Bounds on the spread of a 6σ hole in InF

InF has a bond of 2.01 Å, with z pointing from In to F. Ĥ is the Coulomb Hamiltonian of 10 electrons (20 more are frozen) in 8 orbitals: 5σ² 6σ² 3π⁴ 7σ² of Hartree–Fock (RHF) in def2-TZVP (whose core potential replaces a further 28 electrons, not counted in the labels), and the span of their 3 most occupied MP2 natural virtuals. Its rounded integrals define a finite-basis problem, not the continuum one. Energies are in eV, with totals counted from E(RHF) = −288.756 Eh. The Fock levels are 5σ −27.73, 6σ −15.62, 3π −14.55, 7σ −9.59, 4π 19.78 and 8σ 21.95. Percentages are uncertified weights of vectors in excitations i → a of the RHF determinant (only the largest are listed).

ψ is the lowest of 328 ¹A₁ states (in C₂v). An electron is suddenly removed from 6σ. Bound the probability F(t) that the ion is left less than t above ψ, from k Lanczos steps on the normalized hole state. Their diagonal and off-diagonal elements a_k and b_k are fixed by its first 2k energy moments (ψ comes from an untimed, verified diagonalization). Bounds are rounded outwards. Widths are taken from the printed bounds; other table entries, intermediate steps and diagnostics use unrounded values.

The 6σ spin orbital has occupation 0.9903, and its hole spreads over 616 ²A₁ states with mean a₁ = 16.734, against Koopmans' 15.62. The variance, b₁² = 9.949², is 54% 6σ 3π → 4π, 17% 6σ² → 8σ and 13% 6σ 7σ → 8σ. By Cantelli, F(5) ≤ 9.949²/(9.949² + 11.734²) ≈ 0.419 and F(41) ≥ 24.266²/(9.949² + 24.266²) ≈ 0.856.

With a₂ = 55.087 and b₂ = 17.771, the orthonormal polynomials at t = 23 are p₁ = 6.266/9.949 = 0.6298 and p₂ = (−32.087×0.6298 − 9.949)/17.771 = −1.6970. So a line at 23 can hold at most 1/(1 + 0.6298² + 1.6970²) ≈ 0.234. It does so when the Lanczos matrix is extended to 3×3 with the diagonal element 23 − 17.771×0.6298/(−1.6970) ≈ 29.6, which gives the rounded weights 0.7341 at 12.6, 0.2338 at 23 and 0.0320 at 65.8. By the Chebyshev–Markov–Stieltjes inequalities, its weight below t, without and with that line, encloses the true one: F(23) is in [0.734, 0.968]. No gap is needed.

The chain goes on with (a, b) = (85.7, 27.4), (94.5, 46.6), …, and 32 steps take 7 ms. The table bounds F(t), and its last row the most that any cell of a fine partition of the energy axis can hold:
t | k = 1 | k = 2 | k = 4 | k = 8 | k = 16 | k = 32
5 | [0, 0.419] | [0, 0.100] | [0, 0.005] | [0, 0.001] | [0, 0.001] | [0, 0.001]
11 | [0, 0.751] | [0, 0.479] | [0, 0.065] | [0, 0.025] | [0.006, 0.008] | [0.007, 0.008]
14 | [0, 0.930] | [0, 0.925] | [0, 0.925] | [0.003, 0.921] | [0.007, 0.699] | [0.007, 0.008]
17 | [0, 1] | [0.238, 0.963] | [0.812, 0.931] | [0.857, 0.927] | [0.920, 0.921] | [0.920, 0.921]
20 | [0.097, 1] | [0.576, 0.966] | [0.887, 0.932] | [0.900, 0.928] | [0.920, 0.921] | [0.920, 0.921]
23 | [0.283, 1] | [0.734, 0.968] | [0.904, 0.933] | [0.911, 0.930] | [0.920, 0.922] | [0.920, 0.921]
29 | [0.603, 1] | [0.849, 0.973] | [0.914, 0.938] | [0.919, 0.934] | [0.920, 0.928] | [0.922, 0.924]
41 | [0.856, 1] | [0.910, 0.987] | [0.920, 0.969] | [0.925, 0.954] | [0.932, 0.940] | [0.934, 0.936]
any one line | ≤ 1 | ≤ 0.96 | ≤ 0.93 | ≤ 0.92 | ≤ 0.92 | ≤ 0.92

Diagonalization (uncertified) finds the main lines 0.0071 at 9.36 (95% 7σ hole), 0.91 at 14.02 (91% 6σ hole), 0.011 at 45.65 (43% 3π 7σ → 4π) and 0.043 at 50.80 (43% 6σ 3π → 4π). By k = 32, at least 8% of the 6σ hole is provably outside its strongest line.

For each hole, the same bounds on F at a window's two ends bound the weight in it:
hole | occupation | a₁ | b₁ | k | heaviest Ritz line | window | weight in it
5σ | 1.000 | 27.64 | 2.08 | 32 | 0.985 at 27.46 | 25 to 29 | [0.985, 0.986]
6σ | 0.990 | 16.73 | 9.95 | 32 | 0.914 at 14.02 | 12 to 16 | [0.913, 0.914]
3π | 0.990 | 15.74 | 10.87 | 32 | 0.915 at 12.56 | 11 to 15 | [0.914, 0.915]
7σ | 0.997 | 9.75 | 3.84 | 32 | 0.979 at 9.36 | 7 to 11 | [0.978, 0.979]